Ising model on the breathing kagome lattice, with J₁, J₂, J₄, J₄′, J₅ and h

The infinite breathing kagome lattice has sites (0,0), (2,0), (0,2), repeated with periods (5,0) and (0,5), with metric R² = x² + xy + y². Each site has a spin σ = ±1, and H = Σ J σᵢσⱼ − Σ h σᵢ, counting each pair once, with couplings labelled by symmetry class.

class | R² | example | pairs per site
1 | 4 | (0,0) to (2,0) | 1
2 | 9 | (−3,0) to (0,0) | 1
4 | 25 | (0,0) to (5,0) | 2
4′ | 25 | (0,2) to (5,2) | 1
5 | 39 | (0,0) to (5,2) | 2

Bound the ground-state energy per site, E₀, for (J₁, J₂, J₄, J₄′, J₅, h) = (3, 1, 1, 1, −1, 4), (8, −2, 4, −6, 7, 1) and (4, 2, 1, −1, −1, 5).

With spatial averages M = ⟨σ⟩ and C = ⟨σᵢσⱼ⟩, the energy per site is E = J₁C₁ + J₂C₂ + 2J₄C₄ + J₄′C₄′ + 2J₅C₅ − hM. An inequality that holds in every state of a small cluster can be averaged over all the cluster's symmetry images. That makes it a linear constraint on these moments in any configuration, periodic or not. Below, a, b, c, … are the values on a cluster's sites, in order, and brackets give the classes of their pairs. Each step adds a constraint that the last optimum violates, and minimizes E again. The steps were picked from a wider search, with the final certificate known.

For (3, 1, 1, 1, −1, 4), E = −4M + 3C₁ + C₂ + 2C₄ + C₄′ − 2C₅. Term by term, E ≥ −13 at the moments (M, C₁, C₂, C₄, C₄′, C₅) = (1, −1, −1, −1, −1, 1).
On the pair a (0,0), b (5,0) [in class 4], L₁ = ⟨(1−a)(1−b)⟩ = 1 − 2M + C₄ ≥ 0. It was −2 at the last optimum; now linear programming gives E ≥ −9 at (1, −1, −1, 1, −1, 1).
On (0,2), (5,2) [in class 4′], L₂ = ⟨(1−a)(1−b)⟩ = 1 − 2M + C₄′ ≥ 0. It was −2, but (0, −1, −1, −1, −1, 1) still reaches −9.
On the triangle a (0,0), b (5,2), c (2,5) [bc in class 2; ab, ac in 5], ⟨(b+c−a)²⟩ = 3 + 2C₂ − 4C₅ ≥ 1, as the sum is odd, so L₃ = 1 + C₂ − 2C₅ ≥ 0. It was −2; now E ≥ −7 at (0, −1, −1, −1, −1, 0).
On (0,0), (2,0), (0,2) [all pairs in class 1], (a+b+c)² ≥ 1 gives L₄ = 1 + 3C₁ ≥ 0. It was −2; now E ≥ −5 at (0, −1/3, −1, −1, −1, 0).
On (0,0), (5,0), (0,5) [ab, ac in 4; bc in 4′], (a+b+c)² ≥ 1 gives L₅ = 1 + 2C₄ + C₄′ ≥ 0. It was −2; now E ≥ −13/3 at (1/3, −1/3, −1, −1/3, −1/3, 0).
The certificate is E + 13/3 = (4/3)L₁ + (2/3)L₂ + L₃ + L₄ + (1/3)L₅, in which no term is negative. From above, a search of periodic cells suggests σ = −1 only where x − y ≡ 0 mod 3 (9-site cell). Per cell 6 of 9, 0 of 9, 12 of 18, 6 of 9 and 0 of 18 pairs are antiparallel, and the moments are (1/3, −1/3, 1, −1/3, −1/3, 1), so E₀ = −13/3.
Relative to the ordering energy (a uniformly random configuration’s energy minus this one’s), 13/3, the gap went 200%, 108%, 108%, 62%, 15%, 0, and dropping one constraint reopens it to 62% (L₁), 15% (L₂), 46% (L₃), 46% (L₄) or 15% (L₅). The simpler choice of σ = −1 only where 2x + y ≡ 0, 9 mod 10 (6-site cell) has moments (1/3, −1/3, −1/3, 1/3, −1/3, 1/3), so the certificate's nonzero terms are L₁ = 2/3 and L₅ = 4/3, and it lies (4/3)·(2/3) + (1/3)·(4/3) = 4/3 above the lower bound.

For (8, −2, 4, −6, 7, 1), E = −M + 8C₁ − 2C₂ + 8C₄ − 6C₄′ + 14C₅. With L₁ to L₅, E ≥ −98/3 at (0, −1/3, 1, −1, 1, −1).
On (−5,0), (0,0), (0,2) [bc in 1; ab in 4; ac in 5], (a+b+c)² ≥ 1 gives L₆ = 1 + C₁ + C₄ + C₅ ≥ 0. It was −4/3; now E ≥ −68/3 at (2/3, −1/3, 1, 1/3, 1, −1).
On (0,0), (2,0) [in class 1], L₇ = ⟨(1−a)(1−b)⟩ = 1 − 2M + C₁ ≥ 0. It was −2/3; now E ≥ −45/2 at (1/2, 0, 1, 0, 1, −1).
On (2,−5), (−5,0), (0,2) [all pairs in class 5], (a+b+c)² ≥ 1 gives L₈ = 1 + 3C₅ ≥ 0. It was −2; now E ≥ −55/3 at (1/3, −1/3, 1, −1/3, 1, −1/3).
On a (5,2), b (2,5), c (2,0), d (0,2) [cd in 1; ab in 2; bc, da in 4′], one of a = b, b = c, c ≠ d, d = a must fail. Their failure rates obey (1 − C₂)/2 + 2(1 − C₄′)/2 + (1 + C₁)/2 ≥ 1, or L₉ = 2 + C₁ − C₂ − 2C₄′ ≥ 0. It was −4/3; now E ≥ −50/3 at (0, 1/3, 1/3, −1, 1, −1/3).
On (0,0), (0,2), (5,2) [ab in 1; bc in 4′; ac in 5], (a−b+c)² ≥ 1 gives L₁₀ = 1 − C₁ − C₄′ + C₅ ≥ 0. It was −2/3; now E ≥ −47/3 at (1/3, −1/3, −1/3, −1/3, 1, −1/3).
On a (0,−5), b (2,−5), c (−5,0), d (−3,0), e (0,0), f (2,0), g (−5,2), k (0,2), l (−5,7), add these lines, whose means follow the arrows:
  2(cd + dg + ef + ek) − (cg + fk) − 6ab → 0, in class 1
  2(ce + df + gl + kl) → 8C₄
  −6(ac + bf) → −12C₄′
  6(af + bc) + 5(ck + fg) + 3(ag + bk) + 2(dl + el) → 32C₅
  4(cl + fl) − 2cf − 3(ak + bg) → 0, in a further class 6′, with R² = 49
Over 2⁹ states the least sum is −20, so L₁₁ = 5 + 2C₄ − 3C₄′ + 8C₅ ≥ 0. It was −4/3; now E ≥ −311/21 at (5/21, −1/7, 1, −11/21, 3/7, −1/3).
On a (2,−5), b (−5,0), c (−3,0), d (0,0), e (0,2), add:
  −(a + b + d + e) → −4M
  de → C₁
  −cd → −C₂
  ac + bd → 2C₄
  ab + ae + be → 3C₅
Over 2⁵ states the least sum is −3, so L₁₂ = 3 − 4M + C₁ − C₂ + 2C₄ + 3C₅ ≥ 0. It was −8/7; now E ≥ −131/9 at (1/9, −1/3, 5/9, −1/3, 5/9, −1/3).
The certificate is E + 131/9 = (1/18)L₄ + (35/6)L₆ + (1/4)L₈ + (7/4)L₉ + (5/6)L₁₁ + (1/4)L₁₂. Take σ = −1 only at (−3,−5), (5,−5), (0,−3), (−3,0), (0,0), (−5,2), (0,2), (5,2), (−5,5), (−3,5), (0,5), (7,5), with periods (15,0), (0,15) (27-site cell). Per cell 18 of 27, 6 of 27, 36 of 54, 6 of 27 and 36 of 54 pairs are antiparallel, which matches the optimum, so E₀ = −131/9.
Relative to the ordering energy, 131/9, the gap went 124%, 56%, 55%, 26%, 15%, 7.6%, 1.7%, 0, and dropping one constraint reopens it to 0.19% (L₄), 13% (L₆), 0.57% (L₈), 15% (L₉), 7.6% (L₁₁) or 1.7% (L₁₂). For general couplings the multipliers are (6J₁ + 14J₂ − 12J₄ − 4J₄′ + 5h)/18 on L₄, (12J₄ + 4J₄′ − 8J₂ − 5h)/6 on L₆, (8J₄′ + 8J₅ − 16J₂ − 8J₄ − 5h)/12 on L₈, (−4J₂ − h)/4 on L₉, (4J₂ − 2J₄′ + h)/6 on L₁₁ and h/4 on L₁₂. Varying h alone, the proof holds for 4/5 ≤ h ≤ 8/5.

For (4, 2, 1, −1, −1, 5), E = −5M + 4C₁ + 2C₂ + 2C₄ − C₄′ − 2C₅. With L₁ to L₁₂, E ≥ −20/3 at (1/3, −1/3, −1, −1/3, 1, 0).
On the sites of L₁₀, (a+b−c)² ≥ 1 gives L₁₃ = 1 + C₁ − C₄′ − C₅ ≥ 0. It was −1/3; now E ≥ −19/3 at (1/3, −1/3, −1, −1/3, 2/3, 0).
On a (0,0), b (2,0), c (5,0), d (7,0), e (0,2), f (5,2), g (0,5), k (2,5), l (0,7), add:
  −2(a + b + c + d + e + f + g + k + l) → −18M
  2(ab + ae + cd + df + gl + kl) + be + cf + gk → 15C₁
  2(bc + eg + fk) → 6C₂
  ac + ag + bd + dk + el + fl → 6C₄
  −(bk + cg + ef) → −3C₄′
  −(af + ak + bl + cl + de + dg) → −6C₅
Over 2⁹ states the least sum is −12, so L₁₄ = 4 − 6M + 5C₁ + 2C₂ + 2C₄ − C₄′ − 2C₅ ≥ 0. It was −3; now E ≥ −25/6 at (−1/6, 0, −1, −1, 1, 0).
On a (0,0), b (2,0), c (5,0), d (7,0), e (0,2), f (5,2), g (−3,5), k (0,5), l (2,5), add:
  2f − d − 2(e + k) − 3c − 4g − 5(a + b) → −20M
  5ab + 3ae + 2(be + cd) + cf + df − kl → 13C₁
  3(bc + ek) + 2(eg + gk) + fl → 11C₂
  4bg + 3ak + 2ac + bd + dl → 11C₄
  −ck − 3ef → −4C₄′
  −(al + de + dk) − 3af → −6C₅
  4ag + 2bk + cl − (ce + el) − 2bf − 3fk → 0, in a further class 3, with R² = 19
  2cg − 2fg → 0, in a further class 6, with R² = 49
Over 2⁹ states the least sum is −15, so L₁₅ = 15 − 20M + 13C₁ + 11C₂ + 11C₄ − 4C₄′ − 6C₅ ≥ 0. It was −23/3; now E ≥ −265/71 at (12/71, −7/71, 11/71, −47/71, 23/71, 41/71).
On a (5,−3), b (0,0), c (2,0), d (5,0), e (7,0), f (0,2), g (5,2), k (0,5), l (2,5), add:
  −2a − 3(b + c + d + e) → −14M
  2(bc + bf + de + eg) → 8C₁
  2cd + ac + ad + fk + gl → 6C₂
  2(bd + ce) + bk + el → 6C₄
  −2fg → −2C₄′
  −(bl + ek) − 2(bg + ef) → −6C₅
  ab + ae − (fl + gk) → 0, in class 3
Over 2⁹ states the least sum is −10, so L₁₆ = 5 − 7M + 4C₁ + 3C₂ + 3C₄ − C₄′ − 3C₅ ≥ 0. It was −11/71; now E ≥ −844/227 at (19/227, −45/227, 11/227, −145/227, 63/227, 119/227).
On a (5,−3), b (0,0), c (2,0), d (5,0), e (7,0), f (0,2), g (5,2), k (0,5), l (2,5), m (0,7), add:
  −(k + l) − 2(f + g + m) − 3(c + d) − 4a − 5(b + e) → −28M
  5(bc + de) + 4(bf + eg) + 3(km + lm) + cf + dg + kl → 27C₁
  6cd + 3(fk + gl) + 2(ac + ad) → 16C₂
  4(bd + ce) + af + ag + bk + el + fm + gm → 14C₄
  −3(cl + dk + fg) → −9C₄′
  −2(bg + ef) − 3(bl + ek) − 4(cm + dm) → −18C₅
  3(ab + ae) − (fl + gk) − 2(ck + dl) → 0, in class 3
  2be − (bm + em) → 0, in class 6′
Over 2¹⁰ states the least sum is −26, so L₁₇ = 26 − 28M + 27C₁ + 16C₂ + 14C₄ − 9C₄′ − 18C₅ ≥ 0. It was −408/227; now E ≥ −11/3 at (1/3, 0, 0, −1/3, 2/3, 1/3).
The certificate is E + 11/3 = (7/96)L₁ + (1/32)L₁₃ + (31/64)L₁₄ + (1/48)L₁₅ + (7/96)L₁₆ + (7/192)L₁₇. Take σ = −1 only at (0,−8), (5,−5), (7,−5), (−13,0), (0,0), (7,0), (−5,2), (0,2), (5,2), (−5,5), (7,5), (0,10), with periods (10,10), (−10,20) (36-site cell). Per cell 18 of 36, 18 of 36, 48 of 72, 6 of 36 and 24 of 72 pairs are antiparallel, which matches the optimum, so E₀ = −11/3.
Relative to the ordering energy, 11/3, the gap went 82%, 73%, 14%, 1.8%, 1.4%, 0, and dropping one constraint reopens it to 0.50% (L₁), 0.15% (L₁₃), 8.1% (L₁₄), 1.6% (L₁₅), 0.55% (L₁₆) or 1.4% (L₁₇). As C₂ = −(43/32)L₁ + (9/32)L₁₃ − (9/64)L₁₄ + (3/16)L₁₅ + (21/32)L₁₆ − (11/64)L₁₇, any configuration within ε of E₀ has −(129/7)ε ≤ C₂ ≤ 9ε.

The searches whose results were kept took 3 s.